Which occupied and virtual blocks of T1 and T2 matter: 8 electrons in 7 orbitals of acrolein with its C1–C2 bond stretched to 1.85 Å

Acrolein (C₃H₄O, SMILES C=CC=O, with its heavy atoms numbered from the left), with its C1–C2 bond stretched from 1.33 to 1.85 Å. It lies in the xy plane. Bond lengths in Å: C2–C3 1.46. We keep 8 electrons in 7 localized RHF/6-31G* orbitals, and freeze the other 22. Filled in the mean field: 1 = σ(C2–C3), 2 = σ(C1–C2), 3 = p(O), 4 = πz(C1–C2). Empty: 5 = πz*(C1–C2), 6 = σ*(C1–C2), 7 = σ*(C2–C3).

H = Σ h_pq E_pq + ½ Σ (pq|rs)(E_pq E_rs − δ_qr E_ps), where E_pq = a_p†a_q + b_p†b_q, and a and b annihilate up and down electrons. Our bounds are for this finite model, defined by these rounded integrals, with h_pq = h_qp, (pq|rs) = (qp|rs) = (rs|pq) and all others zero. Repulsion integrals under 12 were replaced by their mean field. All energies are in millihartree.
h11 = −3624, h22 = −3041, h33 = −2577, h44 = −2639, h55 = −2442, h66 = −2611, h77 = −2539, h12 = −90, h13 = 25, h16 = 1, h17 = −133, h23 = −19, h26 = 314, h27 = −77, h36 = 3, h37 = −89, h45 = 353, h67 = 56
(11|11) = 739, (11|22) = 358, (11|33) = 304, (11|44) = 386, (11|55) = 340, (11|66) = 402, (11|77) = 655, (22|22) = 592, (22|33) = 173, (22|44) = 410, (22|55) = 439, (22|66) = 565, (22|77) = 356, (33|33) = 745, (33|44) = 196, (33|55) = 178, (33|66) = 186, (33|77) = 331, (44|44) = 382, (44|55) = 392, (44|66) = 420, (44|77) = 370, (55|55) = 453, (55|66) = 457, (55|77) = 332, (66|66) = 587, (66|77) = 399, (77|77) = 636
(12|12) = 13, (14|14) = 32, (15|15) = 19, (16|16) = 21, (17|17) = 148, (24|24) = 38, (25|25) = 21, (26|26) = 157, (27|27) = 15, (37|37) = 20, (45|45) = 135, (46|46) = 20, (47|47) = 15, (56|56) = 31, (57|57) = 14, (67|67) = 22
(11|13) = 15, (11|16) = 19, (11|26) = −108, (11|27) = 34, (11|37) = 43, (11|45) = −129, (22|12) = 21, (22|13) = 14, (22|16) = −30, (22|17) = 70, (22|36) = −18, (22|37) = 23, (33|13) = −18, (33|16) = 14, (33|17) = −50, (33|26) = −30, (33|27) = 13, (33|36) = 33, (33|37) = −70, (33|45) = −44, (44|13) = 12, (44|17) = 53, (44|26) = −26, (44|37) = 22, (44|45) = −32, (55|13) = 12, (55|16) = −12, (55|17) = 61, (55|26) = 26, (55|36) = −13, (55|37) = 19, (55|45) = 31, (66|12) = 18, (66|13) = 17, (66|16) = −22, (66|17) = 89, (66|26) = −18, (66|36) = −17, (66|37) = 27, (66|45) = −12, (77|16) = 15, (77|17) = −12, (77|26) = −108, (77|27) = 27, (77|37) = 37, (77|45) = −120
(12|16) = −15, (12|17) = 17, (12|26) = −12, (13|17) = 18, (14|15) = −24, (14|24) = 12, (14|47) = 12, (14|57) = −16, (15|47) = −13, (15|57) = 15, (16|67) = 17, (17|26) = −38, (17|45) = −35, (24|56) = 30, (25|46) = 20, (26|45) = 112, (27|67) = −15, (47|57) = −13

We want the energy E of the lowest singlet to within 3, using only some blocks of the three-index conditions. A block takes each factor from one class of the mean field's orbitals: occupied (o), {1,2,3,4}; virtual (v), {5,6,7}. The variational 2-RDM (two-electron reduced density matrix) lower bound, or bootstrap, is a semidefinite program. Its unknowns are the one- and two-body moments (expectation values), and it minimizes ⟨H⟩ under conditions that the true state meets. The moments that it finds, the minimizer, need not be those of any state. They can be taken real, and averaged over spin rotations and the changes of orbitals' signs that leave H unchanged. We start with the sum rules ⟨N⟩ = 8, ⟨E_pq N⟩ = 8⟨E_pq⟩ and ⟨S²⟩ = 0, and with ⟨O†O⟩ ≥ 0 for every O that removes two electrons (the P condition), adds two (Q) or moves one (G). At each step we try further conditions, shortlist them, and from that list keep the cheapest that meets the target, or else the cheapest that gains at least three quarters as much as the best. A new block can be a matrix of its own, or share one with other blocks, which adds the entries between them. If it joins the last matrix that we kept, we count only the rise in cost.

For orbital 1, say, α1 = a1†a1, β1 = b1†b1, α1′ = 1 − α1, n1 = E11, m1 = 2 − n1, S1 is its spin, and z1 and d1 project on zero and double occupation. A configuration lists the number of electrons in each orbital. The upper bound comes from a truncated configuration-interaction (CI) trial state, here multireference CISD (up to two electrons moved from 2222000 or 2220200), at −14263.70. Its main configurations, with their weights rounded down, are 2222000 87.5%, 2220200 7.0%, 2121110 2.2%, 2022020 1.1%, 2221100 0.79%, 0222002 0.40%. We build several such states with the help of full CI, which is affordable here, and pick one with a small error. Full CI also guides the search, by showing how much is left to gain. Numbers are computed in floating point unless they are called proved. Proved bounds are rounded outwards. Unproved energies and gains can be off by 1 in their last digit, as we round them so that they add up. Working uses the printed numbers, an expectation value given without working uses the unrounded moments, and a 0 may be a small number rounded.

Step 1. P, Q and G give −14272.45, which leaves a gap of 8.75. We show a few of the moments, rounded, in units of 10⁻⁴. We mostly pick ones that differ a lot from the trial state's, or that a test below depends on.
moment | meaning | trial state | minimizer
m4 | holes in πz(C1–C2) | 1815 | 1994
n5 | electrons in πz*(C1–C2) | 1818 | 1995
m4n5 | holes in πz(C1–C2) times electrons in πz*(C1–C2) | 3302 | 3691
S2·S5 | spin correlation of σ(C1–C2) and πz*(C1–C2) | 55 | 94
S4·S6 | spin correlation of πz(C1–C2) and σ*(C1–C2) | 55 | 82
E62² | a pair from σ(C1–C2) to σ*(C1–C2) | −2258 | −2561
E62E54 | electrons from σ(C1–C2) to σ*(C1–C2) and from πz(C1–C2) to πz*(C1–C2) | −2416 | −2696
Against the trial state, the minimizer changes the terms of H that move no electrons by +13.0. Among the others, it saves most on moving two electrons from σ(C1–C2) and πz(C1–C2) to πz*(C1–C2) and σ*(C1–C2) (−5.9), then a pair from σ(C1–C2) to σ*(C1–C2) (−4.7), then a pair from πz(C1–C2) to πz*(C1–C2) (−3.9).
With K = n5 + n6 + n7 electrons excited, ⟨K(K − 1)⟩/⟨K⟩ would be 1 for double excitations alone. It is 1.08 in the trial state and 1.27 in the minimizer, whose excitations come in larger bunches.

To find the numbered tests, we scan thousands of simple three-index inequalities at the minimizer, and pick a few that it breaks, favouring short ones with a large estimated gain.

Erdahl's T1 condition is ⟨O†O + OO†⟩ ≥ 0 for any sum O of products of three annihilators. The three-body terms cancel.
(1) This tests the amplitude for moving an electron from πz(C1–C2) to πz*(C1–C2) with the T1 operators u = a2a4b5, v = b2a4a5 and w = a2a5b5, writing (u,v) for ⟨u†v + vu†⟩.
(u,u) = ⟨α2α4β5 + α2′α4′β5′⟩ = ⟨½ n5 + ¼ m2m4 − ¼ m2n5 − ¼ m4n5 + ⅓ S2·S4 − ⅓ S2·S5 − ⅓ S4·S5⟩ = ½(1995) + ¼(392) − ¼(433) − ¼(3691) + ⅓(−140) − ⅓(94) − ⅓(−152) ≈ 37
(v,v) = ⟨β2α4α5 + β2′α4′α5′⟩ = ⟨½ n5 + ¼ m2m4 − ¼ m2n5 − ¼ m4n5 − ⅓ S2·S4 − ⅓ S2·S5 + ⅓ S4·S5⟩ = ½(1995) + ¼(392) − ¼(433) − ¼(3691) − ⅓(−140) − ⅓(94) + ⅓(−152) ≈ 29.2
(w,w) = ⟨α2α5β5 + α2′α5′β5′⟩ = ⟨½ m2 + d5 − ½ m2n5⟩ = ½(614) + 857 − ½(433) = 947.5
(u,v) = ⟨−a2†b5†b2a5⟩ = ⟨⅔ S2·S5⟩ = ⅔(94) ≈ 63
(u,w) = ⟨−a5†a4α2′ + a5†a4β5⟩ = ⟨½ E54n5 − ⅙ E54m2 − ⅙ E52E24⟩ = ½(−451) − ⅙(28) − ⅙(−67) = −219
(v,w) = ⟨a2†b5†b2a4⟩ = ⟨−⅙ E54m2 + ⅓ E52E24⟩ = −⅙(28) + ⅓(−67) = −27
For O = 4u − 3v + w, (O,O) = 16(37) + 9(29.2) + 947.5 − 24(63) + 8(−219) − 6(−27) ≈ −1300, which is impossible. The trial state gives 220.

T2 is like T1, but for products of a creator followed by two annihilators.
(2) This tests the amplitude for moving an electron from πz(C1–C2) to πz*(C1–C2) with the T2 operators u = E64a5 and v = E65a5.
(u,u) = ⟨n5 − ½ m4n5 + ½ m4n6 − ½ n5n6 − 2 S4·S6⟩ = 1995 − ½(3691) + ½(383) − ½(415) − 2(82) = −30.5, which is already impossible
(v,v) = ⟨½ n6 + d5 − ½ n5n6⟩ = ½(625) + 857 − ½(415) = 962
(u,v) = ⟨½ E54n5 + ½ E64E56⟩ = ½(−451) + ½(73) = −189
For O = 5u + v, (O,O) = 25(−30.5) + 962 + 10(−189) = −1690.5, which is impossible. The trial state gives 809.

A condition's cost is its number of Lagrange multipliers: one for an equation or inequality, and r(r + 1)/2 for each spin block with r rows, which makes 3724 for P, Q and G. Its least eigenvalue is that of its matrix at the current minimizer, in the moments' units, with a row for each distinct product of operators. Its gain is the rise in the bound when we add it and solve again.
condition | cost | least eigenvalue | gain
T1 on ooo | 220 | 8727 | 0.00
T1 on oov | 1347 | −37 | 1.88
T1 on ovv | 744 | −41 | 1.65
T1 on vvv | 37 | 8728 | 0.00
T2 on o†oo | 2380 | −15 | 0.10
T2 on o†ov | 5832 | −48 | 1.75
T2 on o†vv | 744 | 8682 | 0.00
T2 on v†oo | 1347 | 8684 | 0.00
T2 on v†ov | 3294 | −36 | 1.79
T2 on v†vv | 423 | −13 | 0.02
We keep T1 on ovv, and the gap falls to 7.10.

Step 2.
moment | meaning | trial state | minimizer
d7 | σ*(C2–C3) doubly occupied | 45 | 64
n5 | electrons in πz*(C1–C2) | 1818 | 1989
m1n7 | holes in σ(C2–C3) times electrons in σ*(C2–C3) | 195 | 262
n6n7 | electrons in σ*(C1–C2) times electrons in σ*(C2–C3) | 9 | 127
E62E54 | electrons from σ(C1–C2) to σ*(C1–C2) and from πz(C1–C2) to πz*(C1–C2) | −2416 | −2702
⟨K(K − 1)⟩/⟨K⟩ is 1.25, against 1.08 in the trial state.

(3) This tests the amplitude for moving a pair from σ(C2–C3) to σ(C1–C2) with the T1 operators u = a1b1a7, v = a2b2a7 and w = a3b3a7.
(u,u) = ⟨α1β1α7 + α1′β1′α7′⟩ = ⟨½ n7 + z1 − ½ m1n7⟩ = ½(138) + 66 − ½(262) = 4
(v,v) = ⟨α2β2α7 + α2′β2′α7′⟩ = ⟨½ n7 + z2 − ½ m2n7⟩ = ½(138) + 168 − ½(113) = 180.5
(w,w) = ⟨α3β3α7 + α3′β3′α7′⟩ = ⟨½ n7 + z3 − ½ m3n7⟩ = ½(138) + 4 − ½(22) = 62
(u,v) = ⟨a2†b2†b1a1⟩ = ⟨½ E21²⟩ = ½(80) = 40
(u,w) = ⟨a3†b3†b1a1⟩ = ⟨½ E31²⟩ = ½(28) = 14
(v,w) = ⟨a3†b3†b2a2⟩ = ⟨½ E32²⟩ = ½(−2) = −1
For O = 6u − v − w, (O,O) = 36(4) + 180.5 + 62 − 12(40) − 12(14) + 2(−1) = −263.5, which is impossible. The trial state gives 113.

(4) This tests the amplitude for moving two electrons from σ(C2–C3) and πz*(C1–C2) to πz(C1–C2) and σ*(C2–C3) with the T2 operators u = b7†a1a7 and v = b5†a4a7.
(u,u) = ⟨α1α7β7′ + α1′α7′β7⟩ = ⟨½ n7 − d7 + ⅔ S1·S7⟩ = ½(138) − 64 + ⅔(−5) ≈ 1.7
(v,v) = ⟨α4β5′α7 + α4′β5α7′⟩ = ⟨½ n7 + ¼ m4n5 − ¼ m4n7 − ¼ n5n7 + ⅓ S4·S5 + ⅓ S4·S7 + ⅓ S5·S7⟩ = ½(138) + ¼(3619) − ¼(103) − ¼(108) + ⅓(−157) + ⅓(0) + ⅓(−15) ≈ 864
(u,v) = ⟨−a4†b7†b5a1⟩ = ⟨−⅓ E41E75 − ⅙ E71E45⟩ = −⅓(386) − ⅙(−176) ≈ −99
For O = 11u + v, (O,O) = 121(1.7) + 864 + 22(−99) ≈ −1108, which is impossible. The trial state gives 307.

From here on we list a block on its own only if its least eigenvalue is negative, and among the six lowest for single blocks. We try only a few shared matrices: up to five that add a block to the last matrix that we kept and, from step 3, up to two that pair new blocks of the other type, T1 or T2. Where there are more to choose from, we compare their least eigenvalues, and favour low ones. We solve with 12 conditions, and list 8.
condition | cost | least eigenvalue | gain
T1 on oov | 1347 | −15 | 0.75
T2 on o†oo | 2380 | −0.37 | 0.00
T2 on o†ov | 5832 | −9.0 | 0.48
T2 on v†ov | 3294 | −17 | 0.66
T2 on v†vv | 423 | −5.7 | 0.10
T1 on ovv and ooo in one matrix | 988 | −16 | 0.79
T1 on ovv and oov in one matrix | 3291 | −63 | 2.39
T1 on ovv and vvv in one matrix | 337 | −44 | 0.74
The last addition has raised the gain of T2 on v†vv from 0.02 to 0.10. We keep T1 on ovv and oov in one matrix, and the gap falls to 4.71.

Step 3.
moment | meaning | trial state | minimizer
z1 | σ(C2–C3) empty | 45 | 56
m1m4 | holes in σ(C2–C3) times holes in πz(C1–C2) | 32 | 70
m1n6 | holes in σ(C2–C3) times electrons in σ*(C1–C2) | 13 | 89
n6n7 | electrons in σ*(C1–C2) times electrons in σ*(C2–C3) | 9 | 81
E62E54 | electrons from σ(C1–C2) to σ*(C1–C2) and from πz(C1–C2) to πz*(C1–C2) | −2416 | −2612

(5) This tests the amplitude for moving two electrons from σ(C2–C3) and πz*(C1–C2) to πz(C1–C2) and σ*(C2–C3) with the T2 operators u = b1†a1a7, v = b4†a1a5 and w = b1†a2a7.
(u,u) = ⟨α1β1′α7 + α1′β1α7′⟩ = ⟨½ m1 − z1 + ⅔ S1·S7⟩ = 7
(v,v) = ⟨α1β4′α5 + α1′β4α5′⟩ = ⟨½ m1 − ¼ m1m4 − ¼ m1n5 + ¼ m4n5 + ⅓ S1·S4 + ⅓ S1·S5 + ⅓ S4·S5⟩ = 848
(w,w) = ⟨β1′α2α7 + β1α2′α7′⟩ = ⟨½ m2 − ¼ m1m2 + ¼ m1n7 − ¼ m2n7 + ⅓ S1·S2 + ⅓ S1·S7 + ⅓ S2·S7⟩ = 322
(u,v) = ⟨−a7†b4†b1a5⟩ = ⟨−⅓ E41E75 − ⅙ E71E45⟩ = −87
(u,w) = ⟨−a2†a1 + a2†a1β1′ + a2†a1α7⟩ = ⟨−½ E21 + ½ E21m1 + ⅙ E21n7 − ⅙ E71E27⟩ = −19
(v,w) = 0
For O = 20u + 2v + w, (O,O) = 400(7) + 4(848) + 322 + 80(−87) + 40(−19) + 4(0) = −1206, which is impossible. The trial state gives 1501.

(6) This tests the amplitude for moving two electrons from σ(C2–C3) and πz*(C1–C2) to πz(C1–C2) and σ*(C2–C3) with the T2 operators u = E41a7, v = E57a7 and w = E51a1.
(u,u) = ⟨m1 − ½ m1m4 − ½ m1n7 + ½ m4n7 − 2 S1·S4⟩ = 37
(v,v) = ⟨½ n5 + d7 − ½ n5n7⟩ = 982
(w,w) = ⟨1 − m1 − ½ n5 + z1 + ½ m1n5⟩ = 8996
(u,v) = ⟨½ E41E75⟩ = 179
(u,w) = ⟨−½ E51E74 − ½ E71E54⟩ = −464
(v,w) = ⟨½ E71²⟩ = −690
For O = 20u − 3v + w, (O,O) = 400(37) + 9(982) + 8996 − 120(179) + 40(−464) − 6(−690) = −3266, which is impossible. The trial state gives 6385.

We solve with 12 conditions, and list 6.
condition | cost | least eigenvalue | gain
T2 on o†ov | 5832 | −5.0 | 0.18
T2 on v†ov | 3294 | −2.9 | 0.05
T1 on ovv, oov and ooo in one matrix | 2020 | −36 | 1.27
T1 on ovv, oov and vvv in one matrix | 739 | −36 | 1.00
T2 on o†ov and o†vv in one matrix | 10608 | −15 | 0.55
T2 on v†oo and v†ov in one matrix | 8745 | −14 | 0.36
The last addition has cut the gain of T2 on v†ov from 0.66 to 0.05. We keep T1 on ovv, oov and vvv in one matrix, and the gap falls to 3.71.

Step 4.
moment | meaning | trial state | minimizer
n6 | electrons in σ*(C1–C2) | 541 | 605
m1n6 | holes in σ(C2–C3) times electrons in σ*(C1–C2) | 13 | 76
n6n7 | electrons in σ*(C1–C2) times electrons in σ*(C2–C3) | 9 | 70
E62² | a pair from σ(C1–C2) to σ*(C1–C2) | −2258 | −2386
E62E54 | electrons from σ(C1–C2) to σ*(C1–C2) and from πz(C1–C2) to πz*(C1–C2) | −2416 | −2676
Against the trial state, the minimizer changes the terms of H that move no electrons by +7.9. Among the others, it saves most on moving two electrons from σ(C1–C2) and πz(C1–C2) to πz*(C1–C2) and σ*(C1–C2) (−5.3), then a pair from σ(C1–C2) to σ*(C1–C2) (−2.0).

We solve with 10 conditions, and list 5.
condition | cost | least eigenvalue | gain
T2 on o†ov | 5832 | −2.6 | 0.06
T2 on v†ov | 3294 | −0.57 | 0.00
T1 on ovv, oov, vvv and ooo in one matrix | 2184 | −9.9 | 0.45
T2 on o†ov and v†oo in one matrix | 12651 | −5.8 | 0.24
T2 on o†oo and v†ov in one matrix | 11146 | −4.6 | 0.21
We keep T1 on ovv, oov, vvv and ooo in one matrix, and the gap falls to 3.26.

Step 5.
moment | meaning | trial state | minimizer
m2 | holes in σ(C1–C2) | 538 | 595
n6 | electrons in σ*(C1–C2) | 541 | 599
S2·S6 | spin correlation of σ(C1–C2) and σ*(C1–C2) | −120 | −148
E62² | a pair from σ(C1–C2) to σ*(C1–C2) | −2258 | −2377
E62E54 | electrons from σ(C1–C2) to σ*(C1–C2) and from πz(C1–C2) to πz*(C1–C2) | −2416 | −2684

We solve with 8 conditions, and list 4.
condition | cost | least eigenvalue | gain
T2 on o†ov | 5832 | −0.26 | 0.00
T2 on v†ov | 3294 | −0.88 | 0.01
T2 on v†oo and v†ov in one matrix | 8745 | −2.9 | 0.04
T2 on o†ov and v†ov in one matrix | 17766 | −2.3 | 0.10
We keep T2 on o†ov and v†ov in one matrix, and the gap falls to 3.16.

Step 6.
moment | meaning | trial state | minimizer
m2 | holes in σ(C1–C2) | 538 | 597
n6 | electrons in σ*(C1–C2) | 541 | 598
S2·S6 | spin correlation of σ(C1–C2) and σ*(C1–C2) | −120 | −148
E62² | a pair from σ(C1–C2) to σ*(C1–C2) | −2258 | −2379
E62E54 | electrons from σ(C1–C2) to σ*(C1–C2) and from πz(C1–C2) to πz*(C1–C2) | −2416 | −2678

We solve with 8 conditions, and list 4.
condition | cost | least eigenvalue | gain
T2 on o†ov, v†ov and o†oo in one matrix | 15148 | −2.9 | 0.08
T2 on o†ov, v†ov and o†vv in one matrix | 7800 | −19 | 0.22
T2 on o†ov, v†ov and v†oo in one matrix | 10923 | −16 | 0.32
T2 on o†ov, v†ov and v†vv in one matrix | 5715 | −2.3 | 0.03
We keep T2 on o†ov, v†ov and o†vv in one matrix, and the gap falls to 2.94.

T2′ extends T2 by letting each of its two squares add its own single annihilators, on any of the same orbitals, to O.
These six additions cost 32524, and meet the target. Leaving out each matrix in turn would lose 0.72 and 0.32. For comparison, P, Q and G would leave 3.26 with all of T1 at a cost of 6958, or 1.66 with all of T2′ at a cost of 74781.

For the conditions that we kept, the Lagrange multipliers write H as a constant plus terms with nonnegative expectation values (a sum-of-squares certificate, too long to print). Rounding them and the trial state, checking in exact arithmetic and rounding the result outwards proves −14266.65 ≤ E ≤ −14263.70.
Evaluating the certificate in the trial state shows where the remaining gap is, rounded so as to add up: 0.12 in P, 0.34 in Q, 1.64 in G, 0.46 in T1 on ovv, oov, vvv and ooo in one matrix and 0.38 in T2 on o†ov, v†ov and o†vv in one matrix. Full CI gives −14264.83, so 1.13 of the gap is the trial state's own error.